Boundary terms in a cluster bound for the Hubbard model on the square lattice at n = 1

Spin-½ electrons move on an infinite two-dimensional lattice. The bond vectors, in the lattice basis, are (1,0), (0,1). Each site has four bonds.

  H = −Σ_bonds t T_ij + Σ_sites (U/2) q_i²,

with T_ij = Σ_σ (c†_iσ c_jσ + h.c.) and q_i = n_i − 1. Here t = 1 and U = 1. There is n = 1 electron per site, and e is the ground-state energy per site.

Take the cluster 00 01 02 10 11, with sites numbered 1 to 5 in that order. Sites are named by position, so 10 is the site at (1,0). Which equalities between the means of equivalent operators raise its lower bound on e most, starting from equal weights?

Bounds are rounded outwards (lower ones down, upper ones up). Gaps and percentages come from the printed numbers.

Averaging a ground state over the lattice's symmetries keeps its energy and gives equivalent terms equal means. So if a cluster operator h has the same total coefficient, for each type of term, as one cell of H, then e = ⟨h⟩, which is at least the lowest level λ of h over all sectors of particle number and Sᶻ. Particle–hole symmetry makes a chemical potential unnecessary. A cluster's means refer to the lowest state of h, or to a mixture if there are several. The cluster has the bonds 12 14 23 25 45. Equal weights give
  h = −0.4(T_12 + T_14 + T_23 + T_25 + T_45) + 0.1(q_1² + q_2² + q_3² + q_4² + q_5²),
and e ≥ −2.0235. The largest sector has 100 states. Some of the means that should agree are (uncertified)
  q_1² 0.344, q_2² 0.462, q_3² 0.439, q_4² 0.459, q_5² 0.344;
  T_12 0.714, T_14 1.215, T_23 1.714, T_25 0.714, T_45 1.215.

Upper bounds come from trial states. Uncorrelated sites, filled at random so as to minimize just the on-site terms, have energy 0. A Hartree–Fock state in a doubled cell (local spins up to 0.03, hardly any net spin) gives e ≤ −1.3714. Separate strips holding 7/8 of the bonds, in matrix-product states of bond dimension 50, give e ≤ −1.2109. A gap is the distance from a lower bound to −1.3714, relative to the energy 1.3714 gained over the uncorrelated sites.

If operators F and G are equivalent in the lattice, a multiple of F − G may be added to h, and the best one forces ⟨F⟩ = ⟨G⟩. We write S_i for the spin at i, Y_ij = Σ_σ (c†_iσ c_jσ + h.c.)(n_i,−σ − n_j,−σ)², S_ij = ½ c†_i σ c_j + h.c. (σ being the Pauli matrices) and R_kij = c†_k↑ c†_k↓ (c_i↓ c_j↑ + c_j↓ c_i↑) + h.c. For the five types of operator whose means disagree most, among simple ones on up to three orbitals, imposing just the most violated relation gives
  Y_23 − Y_12, with mean 1.089: e ≥ −1.9316;
  T_23 − T_12, with mean 1.000: e ≥ −1.9291;
  q_5² T_23 − q_5² T_12, with mean 0.425: e ≥ −1.9417;
  q_1² T_23 − q_3² T_12, with mean 0.277: e ≥ −2.0079;
  q_1 q_2 − q_2 q_3, with mean 0.268: e ≥ −1.9592.
Each step below makes such trials and keeps the best, reoptimizing all coefficients. An arrow is a translation, and ~ another symmetry.
step | F | G | their sites | ⟨F⟩, ⟨G⟩ before | both after | lower bound | its rise as a share of the starting gap
1 | T_23 | T_12 | 01 02 → 00 01 | 1.714, 0.714 | 1.360 | −1.9291 | 14%
2 | q_2² T_45 | q_1² T_25 | 01 10 11 ~ 00 01 11 | 0.653, 0.063 | 0.401 | −1.8773 | 7.9%
3 | T_12 | T_25 | 00 01 ~ 01 11 | 1.255, 0.766 | 1.091 | −1.8478 | 4.5%
4 | q_4² T_23 | q_3² T_45 | 10 01 02 ~ 02 10 11 | 0.491, 0.191 | 0.437 | −1.8242 | 3.6%
5 | R_235 | R_415 | 01 02 11 ~ 10 00 11 | 0.309, 0.148 | 0.237 | −1.8092 | 2.3%
6 | q_5² T_23 | q_5² T_14 | 11 01 02 ~ 11 00 10 | 0.372, 0.270 | 0.313 | −1.8032 | 0.9%
7 | q_4 T_15 | q_2 T_35 | 10 00 11 ~ 01 02 11 | −0.155, −0.291 | −0.220 | −1.7990 | 0.6%
8 | q_2² T_14 | q_3² T_25 | 01 00 10 → 02 01 11 | 0.411, 0.199 | 0.375 | −1.7969 | 0.3%
9 | T_23 | T_45 | 01 02 → 10 11 | 1.017, 0.913 | 0.998 | −1.7950 | 0.3%
10 | S_3·S_24 | S_4·S_35 | 02 01 10 ~ 10 02 11 | 0.393, 0.240 | 0.297 | −1.7928 | 0.3%
11 | T_25 | T_14 | 01 11 → 00 10 | 1.010, 0.938 | 0.992 | −1.7914 | 0.2%
12 | S_5·S_24 | S_2·S_35 | 11 01 10 ~ 01 02 11 | −0.063, −0.124 | −0.109 | −1.7903 | 0.2%

Steps 2, 4, 5, 6, 7, 8, 10 and 12 bring in operators that h did not contain. Rounded to three decimals, the final certificate adds to h
  0.219(T_23 − T_12) + 0.053(q_2² T_45 − q_1² T_25) + 0.129(T_12 − T_25) + 0.041(q_4² T_23 − q_3² T_45) + 0.032(R_235 − R_415) + 0.068(q_5² T_23 − q_5² T_14) + 0.016(q_4 T_15 − q_2 T_35) + 0.043(q_2² T_14 − q_3² T_25) + 0.054(T_23 − T_45) + 0.071(S_3·S_24 − S_4·S_35) + 0.047(T_25 − T_14) + 0.038(S_5·S_24 − S_2·S_35).
With 0, 1, 2, … electrons the lowest levels are about 0.50, −0.60, −1.67, −1.773, −1.790, −1.790, −1.790, −1.773, −1.67, −0.60, 0.50. The proved minimum gives e ≥ −1.7904. A separate certificate, not shown, has less rounded coefficients, and its own minimum over all particle numbers gives −1.7903.

Optimizing the weights of H's terms imposes 8 relations and gives −1.8018. Whole families, with P_ij = c†_i↑ c†_i↓ c_j↓ c_j↑ + h.c. and X_ij = Σ_σ (c†_iσ c_jσ + h.c.)(n_i,−σ − ½), add to that:
family | more relations | lower bound | share of that gap closed
+ S_k·S_ij | 6 | −1.7900 | 2.7%
+ X_ij | 6 | −1.7922 | 2.2%
+ q_k² S_i·S_j | 18 | −1.7925 | 2.2%
+ P_ij | 6 | −1.7934 | 2.0%
+ q_k² T_ij | 12 | −1.7936 | 1.9%
+ q_i q_j | 6 | −1.7951 | 1.6%
+ S_i·S_j | 6 | −1.7952 | 1.5%
+ R_kij | 6 | −1.7991 | 0.6%
+ q_k T_ij | 6 | −1.7999 | 0.4%
+ the families on up to two orbitals together | 34 | −1.7836 | 4.2%
+ the families on up to three orbitals together | 82 | −1.7820 | 4.6%
The first eight families' largest mismatches at the optimized weights are S_3·S_24 0.432 against S_4·S_35 0.207; X_15 0.227 against X_53 −0.002; q_1² S_2·S_5 −0.016 against q_5² S_2·S_3 −0.091; P_35 −0.006 against P_15 −0.117; q_5² T_23 0.372 against q_1² T_45 0.253; q_3 q_5 −0.006 against q_1 q_5 −0.117; S_1·S_2 −0.138 against S_2·S_3 −0.247; R_324 −0.180 against R_435 −0.212.
The families q_i² q_j² and Y_ij, with ten relations in all, gain next to nothing alone and have no row. The last row took 4 s from a warm start, and the twelve chosen relations reach 97% of its gain over their starting point.

The gap 0.4106 of the best bound splits among the terms of H by the difference of their uncertified means:
term | coefficient per site | mean in the bound | in the best trial state | part of the gap
q_i² | 0.5 | 0.4147 | 0.4976 | 0.0415
T_ij | −2 | 0.9946 | 0.8101 | 0.3690
These approximate parts add up to 0.4105.

Result: −1.7820 ≤ e ≤ −1.3714, a gap of 30%. The lower bound comes from adding the families on up to three orbitals together, by a separate certificate that is not shown.